Rotating before bounding: eight Pauli strings on two qubits

Each site has a spin ½ with Pauli matrices X, Y, Z, and a string is a product of these. Enclose the lowest eigenvalue E₀ of
  (a) H = 3X₂ + 2Y₂ − 3Z₁X₂ − Y₁X₂ − 2X₁Z₂ + 3Z₁Z₂ + 3Y₁Z₂ − 3Z₁Y₂
  (b) H = 2X₂ + Y₂ − 2Z₁X₂ + Y₁X₂ − 2X₁Z₂ + Z₁Z₂ − 2Y₁Z₂ + Z₁Y₂
  (c) H = X₂ + Y₂ − 2Z₁X₂ − Y₁X₂ − X₁Z₂ + Z₁Z₂ + Y₁Z₂ + Z₁Y₂

Bounds, including intermediate ones, are rounded outwards (lower ones down, upper ones up). Percentages come from the rounded numbers as printed.

(a) A sum Σ aP of mutually anticommuting strings squares to Σ a², so it is at least −√(Σ a²). Splitting the terms into such groups,
  3X₂ − 2X₁Z₂ + 3Z₁Z₂ + 3Y₁Z₂ + 2Y₂ ≥ −√(9 + 4 + 9 + 9 + 4) = −√35
  −3Z₁X₂ − 3Z₁Y₂ ≥ −√(9 + 9) = −3√2
  −Y₁X₂ ≥ −1
and E₀ ≥ −1 − 3√2 − √35 ≥ −11.1588.

A unitary U = exp(iθG/2) keeps the spectrum but changes this bound, so G and θ can be chosen to improve it. A string P that anticommutes with G becomes U†PU = cP + i·sPG, where c = cos θ and s = sin θ. G = Y₂ with c = 0.96, s = 0.28 sends
  3X₂ → 2.88X₂ − 0.84Z₂, −3Z₁X₂ → −2.88Z₁X₂ + 0.84Z₁Z₂, −Y₁X₂ → −0.96Y₁X₂ + 0.28Y₁Z₂, −2X₁Z₂ → −1.92X₁Z₂ − 0.56X₁X₂, 3Z₁Z₂ → 2.88Z₁Z₂ + 0.84Z₁X₂, 3Y₁Z₂ → 2.88Y₁Z₂ + 0.84Y₁X₂
and gives H′ = 2.88X₂ − 0.84Z₂ + 2Y₂ − 2.04Z₁X₂ + 3.72Z₁Z₂ − 0.12Y₁X₂ + 3.16Y₁Z₂ − 1.92X₁Z₂ − 0.56X₁X₂ − 3Z₁Y₂.

Grouping again,
  2.88X₂ − 1.92X₁Z₂ + 3.72Z₁Z₂ + 3.16Y₁Z₂ + 2Y₂ ≥ −6.31
  −0.56X₁X₂ − 0.12Y₁X₂ ≥ −0.573
  −2.04Z₁X₂ − 0.84Z₂ − 3Z₁Y₂ ≥ −3.724
so E₀ ≥ −10.607.

For an upper bound, use the original H and take the state (unnormalized, with Z = 1 on ↑):
  (1 + 2i)|↑↑⟩ + (−1 + 2i)|↑↓⟩ + 7|↓↑⟩ + (−4 − 3i)|↓↓⟩ on sites 1 and 2, with ⟨X₂⟩ = ⟨Y₁Z₂⟩ = −25/42, ⟨Y₂⟩ = −17/42, ⟨X₁Z₂⟩ = 3/14, ⟨Y₁X₂⟩ = −3/14, ⟨Z₁X₂⟩ = 31/42, ⟨Z₁Y₂⟩ = 25/42, ⟨Z₁Z₂⟩ = −2/7
This gives ⟨H⟩ = 3·(−25/42) + 2·(−17/42) − 3·(31/42) + 3/14 − 2·(3/14) + 3·(−2/7) + 3·(−25/42) − 3·(25/42) = −397/42 ≤ −9.4523.

Hence −10.607 ≤ E₀ ≤ −9.4523, a gap of 12% of the trial energy's depth below the spectrum's mean (at 0). Numerically (uncertified) E₀ ≈ −9.4816, so the lower bound has 97% of the slack.

(b) Grouping the terms,
  2X₂ − 2X₁Z₂ + Z₁Z₂ − 2Y₁Z₂ + Y₂ ≥ −√(4 + 4 + 1 + 4 + 1) = −√14
  −2Z₁X₂ + Y₁X₂ ≥ −√(4 + 1) = −√5
  Z₁Y₂ ≥ −1
and E₀ ≥ −1 − √5 − √14 ≥ −6.9778.

G = Z₁Z₂ with c = 0.96, s = −0.28 sends
  2X₂ → 1.92X₂ − 0.56Z₁Y₂, Y₂ → 0.96Y₂ + 0.28Z₁X₂, −2Z₁X₂ → −1.92Z₁X₂ + 0.56Y₂, −2X₁Z₂ → −1.92X₁Z₂ + 0.56Y₁, −2Y₁Z₂ → −1.92Y₁Z₂ − 0.56X₁, Z₁Y₂ → 0.96Z₁Y₂ + 0.28X₂
and gives H′ = 2.2X₂ + 0.4Z₁Y₂ + 1.52Y₂ − 1.64Z₁X₂ + Y₁X₂ − 1.92X₁Z₂ + 0.56Y₁ + Z₁Z₂ − 1.92Y₁Z₂ − 0.56X₁.
G = X₁ with c = 0.6, s = 0.8 sends
  0.4Z₁Y₂ → 0.24Z₁Y₂ − 0.32Y₁Y₂, −1.64Z₁X₂ → −0.984Z₁X₂ + 1.312Y₁X₂, Y₁X₂ → 0.6Y₁X₂ + 0.8Z₁X₂, 0.56Y₁ → 0.336Y₁ + 0.448Z₁, Z₁Z₂ → 0.6Z₁Z₂ − 0.8Y₁Z₂, −1.92Y₁Z₂ → −1.152Y₁Z₂ − 1.536Z₁Z₂
and gives H″ = 2.2X₂ + 0.24Z₁Y₂ − 0.32Y₁Y₂ + 1.52Y₂ − 0.184Z₁X₂ + 1.912Y₁X₂ − 1.92X₁Z₂ + 0.336Y₁ + 0.448Z₁ − 0.936Z₁Z₂ − 1.952Y₁Z₂ − 0.56X₁.

Grouping again,
  −0.56X₁ + 0.448Z₁ + 1.912Y₁X₂ − 0.32Y₁Y₂ ≥ −2.067
  0.336Y₁ − 0.184Z₁X₂ + 0.24Z₁Y₂ ≥ −0.453
  2.2X₂ − 1.92X₁Z₂ − 0.936Z₁Z₂ − 1.952Y₁Z₂ + 1.52Y₂ ≥ −3.94
so E₀ ≥ −6.46.

For an upper bound, use the original H and take the state:
  (2 − 2i)|↑↑⟩ + (1 − 2i)|↑↓⟩ + 5|↓↑⟩ − 4|↓↓⟩ on sites 1 and 2, with ⟨X₂⟩ = −14/27, ⟨Y₂⟩ = ⟨Z₁Y₂⟩ = −2/27, ⟨X₁Z₂⟩ = 14/27, ⟨Y₁X₂⟩ = 2/27, ⟨Y₁Z₂⟩ = 2/3, ⟨Z₁X₂⟩ = 26/27, ⟨Z₁Z₂⟩ = −1/9
This gives ⟨H⟩ = 2·(−14/27) − 2/27 − 2·(26/27) + 2/27 − 2·(14/27) − 1/9 − 2·(2/3) − 2/27 = −149/27 ≤ −5.5185.

Hence −6.46 ≤ E₀ ≤ −5.5185, a gap of 17% of the trial energy's depth below the spectrum's mean (at 0). Numerically E₀ ≈ −5.5441, so the lower bound has 97% of the slack.

(c) Grouping the terms,
  X₂ − X₁Z₂ + Z₁Z₂ + Y₁Z₂ ≥ −√(1 + 1 + 1 + 1) = −2
  −2Z₁X₂ − Y₁X₂ + Y₂ ≥ −√(4 + 1 + 1) = −√6
  Z₁Y₂ ≥ −1
and E₀ ≥ −3 − √6 ≥ −5.4495.

G = Z₁Z₂ with c = 0.6, s = 0.8 sends
  X₂ → 0.6X₂ + 0.8Z₁Y₂, Y₂ → 0.6Y₂ − 0.8Z₁X₂, −2Z₁X₂ → −1.2Z₁X₂ − 1.6Y₂, −X₁Z₂ → −0.6X₁Z₂ − 0.8Y₁, Y₁Z₂ → 0.6Y₁Z₂ − 0.8X₁, Z₁Y₂ → 0.6Z₁Y₂ − 0.8X₂
and gives H′ = −0.2X₂ + 1.4Z₁Y₂ − Y₂ − 2Z₁X₂ − Y₁X₂ − 0.6X₁Z₂ − 0.8Y₁ + Z₁Z₂ + 0.6Y₁Z₂ − 0.8X₁.
G = X₁ with c = 0.96, s = 0.28 sends
  1.4Z₁Y₂ → 1.344Z₁Y₂ − 0.392Y₁Y₂, −2Z₁X₂ → −1.92Z₁X₂ + 0.56Y₁X₂, −Y₁X₂ → −0.96Y₁X₂ − 0.28Z₁X₂, −0.8Y₁ → −0.768Y₁ − 0.224Z₁, Z₁Z₂ → 0.96Z₁Z₂ − 0.28Y₁Z₂, 0.6Y₁Z₂ → 0.576Y₁Z₂ + 0.168Z₁Z₂
and gives H″ = −0.2X₂ + 1.344Z₁Y₂ − 0.392Y₁Y₂ − Y₂ − 2.2Z₁X₂ − 0.4Y₁X₂ − 0.6X₁Z₂ − 0.768Y₁ − 0.224Z₁ + 1.128Z₁Z₂ + 0.296Y₁Z₂ − 0.8X₁.

Grouping again,
  −0.8X₁ − 0.768Y₁ − 2.2Z₁X₂ + 1.128Z₁Z₂ + 1.344Z₁Y₂ ≥ −3.025
  −0.224Z₁ − 0.4Y₁X₂ − 0.392Y₁Y₂ ≥ −0.604
  −0.2X₂ − 0.6X₁Z₂ + 0.296Y₁Z₂ − Y₂ ≥ −1.22
so E₀ ≥ −4.849.

For an upper bound, use the original H and take the state:
  (2 + 2i)|↑↑⟩ + (3 − i)|↑↓⟩ + 4|↓↑⟩ + (−3 + i)|↓↓⟩ on sites 1 and 2, with ⟨X₂⟩ = ⟨Y₁Z₂⟩ = −4/11, ⟨Y₂⟩ = ⟨Z₁Z₂⟩ = −2/11, ⟨X₁Z₂⟩ = 9/11, ⟨Y₁X₂⟩ = 6/11, ⟨Z₁X₂⟩ = 8/11, ⟨Z₁Y₂⟩ = −6/11
This gives ⟨H⟩ = −4/11 − 2/11 − 2·(8/11) − 6/11 − 9/11 − 2/11 − 4/11 − 6/11 = −49/11 ≤ −4.4545.

Hence −4.849 ≤ E₀ ≤ −4.4545, a gap of 8.9% of the trial energy's depth below the spectrum's mean (at 0). Numerically E₀ ≈ −4.4641, so the lower bound has 98% of the slack.